The order of the low levels of FHe⁹⁺ at R = 0.3 bohr

Two electrons move in the continuum around fixed nuclei: F and He are a distance R apart, where R = 0.3. In atomic units Ĥ = h₁ + h₂ + 1/r₁₂, with h = −∇²/2 − 9/r_F − 2/r_He. Energies omit the nuclear repulsion, 18/0.3 = 60. The point group is C∞v, of whose rotations about the z axis only multiples of 45° are used to sort the states. Levels are numbered 1¹Σ⁺, 2¹Σ⁺, … in each sector. How much of their order can be proved?

Bounds are rounded outwards (lower ones down, upper ones up). Gaps come from the printed numbers.

The states of h below −3.2 are counted by the eigenvalues above 1 of its Birman–Schwinger kernel. Expanding that in 1300 Sturmians, with a bound on the rest, shows that eigenvalue number 31 is at most 0.883, so there are only 30: 10×σ + 6×π + 3×δ + φ. Gaussian orbitals |i⟩ approximate those, and 3×π + 5×σ + δ more allow for correlation. Bounds on their residuals prove h ≥ Σ eᵢ|i⟩⟨i| − 3.2(1 − P), where P projects on all 43. These are the main ones used below, with their radius about the centre of charge, their mean inverse distance from each kind of centre (which shows where they sit) and their e:

orbital | √⟨r²⟩ | ⟨1/r_F⟩ | ⟨1/r_He⟩ | e
1σ | 0.195 | 9.01 | 3.44 | −47.215
2σ | 0.476 | 2.89 | 3.81 | −16.613
1π | 0.535 | 2.52 | 2.13 | −14.128
3σ | 0.663 | 2.42 | 1.58 | −13.142
4σ | 1.2 | 1.25 | 1.46 | −7.079
5σ | 1.0 | 1.27 | 1.33 | −6.882
2π | 1.0 | 1.23 | 1.26 | −6.774
1δ | 1.0 | 1.19 | 1.14 | −6.600
3π | 1.3 | 1.15 | 1.04 | −6.428
6σ | 1.4 | 1.12 | 0.85 | −6.104

Without repulsion a configuration has its bare energy, the sum of its e. A state with an electron outside P is only known to lie above −47.215 − 3.2 = −50.415, a ceiling on every bound from these orbitals. Bazley's projection restores part of the repulsion: by Cauchy–Schwarz, 1/r₁₂ is at least the operator that is (Q r₁₂ Q)⁻¹ on a set Q of configurations and 0 elsewhere, so that replacement lowers every level. Here Q holds all 1849 products, and the true Ĥ in the same space gives upper bounds (24 s). Each gap is relative to the level's distance below the one-electron ion at −47.210.

level | leading configuration (uncertified) | its bare energy | lower | upper | gap
1¹Σ⁺ | (1σ)² over 99% | −47.215 − 47.215 = −94.430 | −89.299 | −88.916 | 0.92%
1³Σ⁺ | 1σ 2σ over 99% | −47.215 − 16.613 = −63.828 | −61.561 | −61.529 | 0.22%
2¹Σ⁺ | 1σ 2σ 98% | −47.215 − 16.613 = −63.828 | −61.129 | −60.995 | 0.97%
1³Π | 1σ 1π 99% | −47.215 − 14.128 = −61.343 | −59.193 | −59.163 | 0.25%
1¹Π | 1σ 1π 98% | −47.215 − 14.128 = −61.343 | −58.934 | −58.849 | 0.73%
2³Σ⁺ | 1σ 3σ 99% | −47.215 − 13.142 = −60.357 | −58.536 | −58.515 | 0.19%
3¹Σ⁺ | 1σ 3σ 98% | −47.215 − 13.142 = −60.357 | −58.254 | −58.173 | 0.74%
3³Σ⁺ | 1σ 4σ 97% | −47.215 − 7.079 = −54.294 | −53.226 | −53.199 | 0.45%
4¹Σ⁺ | 1σ 4σ 97% | −47.215 − 7.079 = −54.294 | −53.141 | −53.082 | 1.0%
4³Σ⁺ | 1σ 5σ 97% | −47.215 − 6.882 = −54.097 | −52.925 | −52.880 | 0.79%
5¹Σ⁺ | 1σ 5σ 98% | −47.215 − 6.882 = −54.097 | −52.914 | −52.864 | 0.88%
2³Π | 1σ 2π 98% | −47.215 − 6.774 = −53.989 | −52.846 | −52.805 | 0.73%
2¹Π | 1σ 2π 98% | −47.215 − 6.774 = −53.989 | −52.837 | −52.791 | 0.82%
1³Δ | 1σ 1δ 98% | −47.215 − 6.600 = −53.815 | −52.707 | −52.666 | 0.75%
1¹Δ | 1σ 1δ 98% | −47.215 − 6.600 = −53.815 | −52.703 | −52.661 | 0.77%
3³Π | 1σ 3π 97% | −47.215 − 6.428 = −53.643 | −52.614 | −52.590 | 0.45%
3¹Π | 1σ 3π 96% | −47.215 − 6.428 = −53.643 | −52.552 | −52.507 | 0.85%
5³Σ⁺ | 1σ 6σ 98% | −47.215 − 6.104 = −53.319 | −52.396 | −52.374 | 0.43%

The same calculation puts every other level at −52.322 or above, so exactly 5·1 + 4·2 + 5·3 + 4·6 = 52 states lie lower, counting each level's spin and spatial degeneracy. The proved order is 1¹Σ⁺ < 1³Σ⁺ < 2¹Σ⁺ < 1³Π < 1¹Π < 2³Σ⁺ < 3¹Σ⁺ < 3³Σ⁺ < 4¹Σ⁺ < {4³Σ⁺, 5¹Σ⁺} < {2³Π, 2¹Π} < {1³Δ, 1¹Δ} < 3³Π < 3¹Π < 5³Σ⁺, with overlapping enclosures in braces.

Separate Temple–Lehmann bounds with correlated Gaussians narrow 1¹Σ⁺ to [−88.925577, −88.9255154], 1³Σ⁺ to [−61.53454, −61.53262], 2¹Σ⁺ to [−61.00522, −61.00441], 1³Π to [−59.16824, −59.16586] and 3¹Σ⁺ to [−58.17866, −58.17782].

Where one configuration makes up at least half of both a triplet and a singlet of the same symmetry, the best of these enclosures test Hund's rule. The means are those of the pure configuration in each spin:

configuration | levels | ⟨r₁₂⟩ | ⟨1/r₁₂⟩ | singlet − triplet | lower level
1σ 2σ | 1³Σ⁺, 2¹Σ⁺ | 0.507, 0.465 | 2.34, 2.95 | [0.52740, 0.53013] | triplet
1σ 1π | 1³Π, 1¹Π | 0.538, 0.503 | 2.23, 2.62 | [0.23186, 0.31924] | triplet
1σ 3σ | 2³Σ⁺, 3¹Σ⁺ | 0.632, 0.618 | 1.88, 2.28 | [0.33634, 0.35818] | triplet
1σ 4σ | 3³Σ⁺, 4¹Σ⁺ | 1.12, 1.12 | 1.12, 1.24 | [0.058, 0.144] | triplet
1σ 5σ | 4³Σ⁺, 5¹Σ⁺ | 0.956, 0.955 | 1.25, 1.28 | [−0.034, 0.061] | undecided
1σ 2π | 2³Π, 2¹Π | 0.972, 0.971 | 1.22, 1.24 | [−0.032, 0.055] | undecided
1σ 1δ | 1³Δ, 1¹Δ | 0.992, 0.992 | 1.18, 1.19 | [−0.037, 0.046] | undecided
1σ 3π | 3³Π, 3¹Π | 1.20, 1.19 | 1.08, 1.18 | [0.038, 0.107] | triplet